Critical couplings of the Woods–Saxon well of radius 4 in two dimensions, from Birman–Schwinger traces

In the continuum in two dimensions, H = −∇² − g v(r) (ħ = 1, mass ½), with v(r) = 1/(1 + e^(r − 4)). Bound states with |m| = 1 appear at couplings g₁ < g₂ < …. Bound the first two from the sums Tₙ = Σⱼ gⱼ⁻ⁿ, then repeat for |m| = 2 and for |m| = 3.

Bounds are rounded outwards (lower ones down, upper ones up). Percentages come from the printed numbers.

At zero energy the radial function is r f, with f″ + 3f′/r = −g v f and f(0) = 1. It decays when the Jost function D(g) = f(∞) vanishes. Expanding f = Σ(−g)ⁿfₙ gives f₀ = 1 and fₙ₊₁(r) = ∫₀^r s v(s) [1 − (s/r)²] fₙ(s) ds/2, and these nested integrals were enclosed with piecewise Taylor polynomials in 0.5 s. With D = Σ(−g)ⁿdₙ:

d₁ = ∫ r v dr/2 ≈ 4.813351
d₂ ≈ 6.862904, d₃ ≈ 4.661588, d₄ ≈ 1.850952, d₅ ≈ 0.4820734, d₆ ≈ 0.08869340

Decimals are shown rounded, and later steps use unrounded values. D is the determinant Π(1 − g/gⱼ) of a positive kernel, so T₁ = d₁, T₂ = d₁T₁ − 2d₂, and so on by Newton's identities:

T₂ ≈ 23.168346 − 13.725808 ≈ 9.442538
T₃ ≈ 45.45025 − 33.03357 + 13.98476 ≈ 26.40144
T₄ ≈ 127.079415 − 64.803231 + 22.437859 − 7.403807 ≈ 77.31024
T₅ ≈ 228.4490, T₆ ≈ 676.4157

Positivity means Tₙ^(−1/n) < g₁ < Tₙ₋₁/Tₙ. By Bonferroni's inequalities, the first zero of D cut off at order n is a lower bound for odd n and an upper one for even n. A validated node count gives 0.33752922 < g₁ < 0.33752923, and brackets give each printed bound's relative error, from the middle of that interval.

n | Tₙ^(−1/n) | Tₙ₋₁/Tₙ | zero at order n
1 | 0.207 (39%) | none | 0.207 (39%)
2 | 0.325 (3.7%) | 0.510 (51%) | none
3 | 0.3358 (0.51%) | 0.358 (6.1%) | 0.325 (3.7%)
4 | 0.33724 (0.086%) | 0.3415 (1.2%) | 0.3389 (0.41%)
5 | 0.337475 (0.016%) | 0.33842 (0.26%) | 0.337446 (0.025%)
6 | 0.337518 (0.0033%) | 0.33774 (0.062%) | 0.3375331 (0.0011%)

Four traces also define a 2×2 Ritz problem, (T₁ − gT₂)(T₃ − gT₄) = (T₂ − gT₃)², or g² − 3.725512g + 1.150124 = 0. Its roots G₁ ≈ 0.339688 and G₂ ≈ 3.3858 give g₁ ≤ 0.3397, 1.8 times closer than T₃/T₄, and g₂ ≤ 3.39. Taking G₂⁻⁴ ≈ 0.00761 out of T₄ raises that trace's bound from 0.3372412 to g₁ ≥ 0.3372495, which removes 2.9% of its error. Taking G₁⁻² ≈ 8.6664 out of T₂ gives g₂ ≥ 1.13, which is 20% below the node count's g₂ ≈ 1.4113.

For |m| = 2, the kernel is [1 − (s/r)⁴]/4:
d₁ = ∫ r v dr/4 ≈ 2.406675
d₂ ≈ 2.188698, d₃ ≈ 1.065566, d₄ ≈ 0.3248777
T₂ ≈ 5.792087 − 4.377396 ≈ 1.414691
T₃ ≈ 3.404701 − 5.267485 + 3.196699 ≈ 1.333915
T₄ ≈ 3.210300 − 3.096331 + 2.564472 − 1.299511 ≈ 1.378930
Then g² − 8.350631g + 7.052089 = 0, so 0.9228 ≤ g₁ ≤ 0.954 and, from T₂, 1.78 ≤ g₂ ≤ 7.40.

For |m| = 3, the kernel is [1 − (s/r)⁶]/6:
d₁ = ∫ r v dr/6 ≈ 1.604450
d₂ ≈ 1.065868, d₃ ≈ 0.4020304, d₄ ≈ 0.09892450
T₂ ≈ 2.5742607 − 2.1317358 ≈ 0.4425249
T₃ ≈ 0.7100092 − 1.710132 + 1.206091 ≈ 0.2059682
T₄ ≈ 0.3304658 − 0.4716731 + 0.6450377 − 0.3956980 ≈ 0.1081324
Then g² − 15.16973g + 24.80254 = 0, so 1.743 ≤ g₁ ≤ 1.865 and, from T₃, 2.68 ≤ g₂ ≤ 13.31.

In these two cases node counts give g₁ ≈ 0.92806 and 1.7691, and g₂ ≈ 2.4389 and 3.7145, so g₂/g₁ goes from 4.18 to 2.63 and 2.10. Bargmann's 1/T₁ now falls short of g₁ by 55% and 65%, and T₂^(−1/2) by 9.4% and 15%. These intervals don't order the second |m| = 1 level and the first |m| = 3 level, which the node count puts at g ≈ 1.4113 and 1.7691.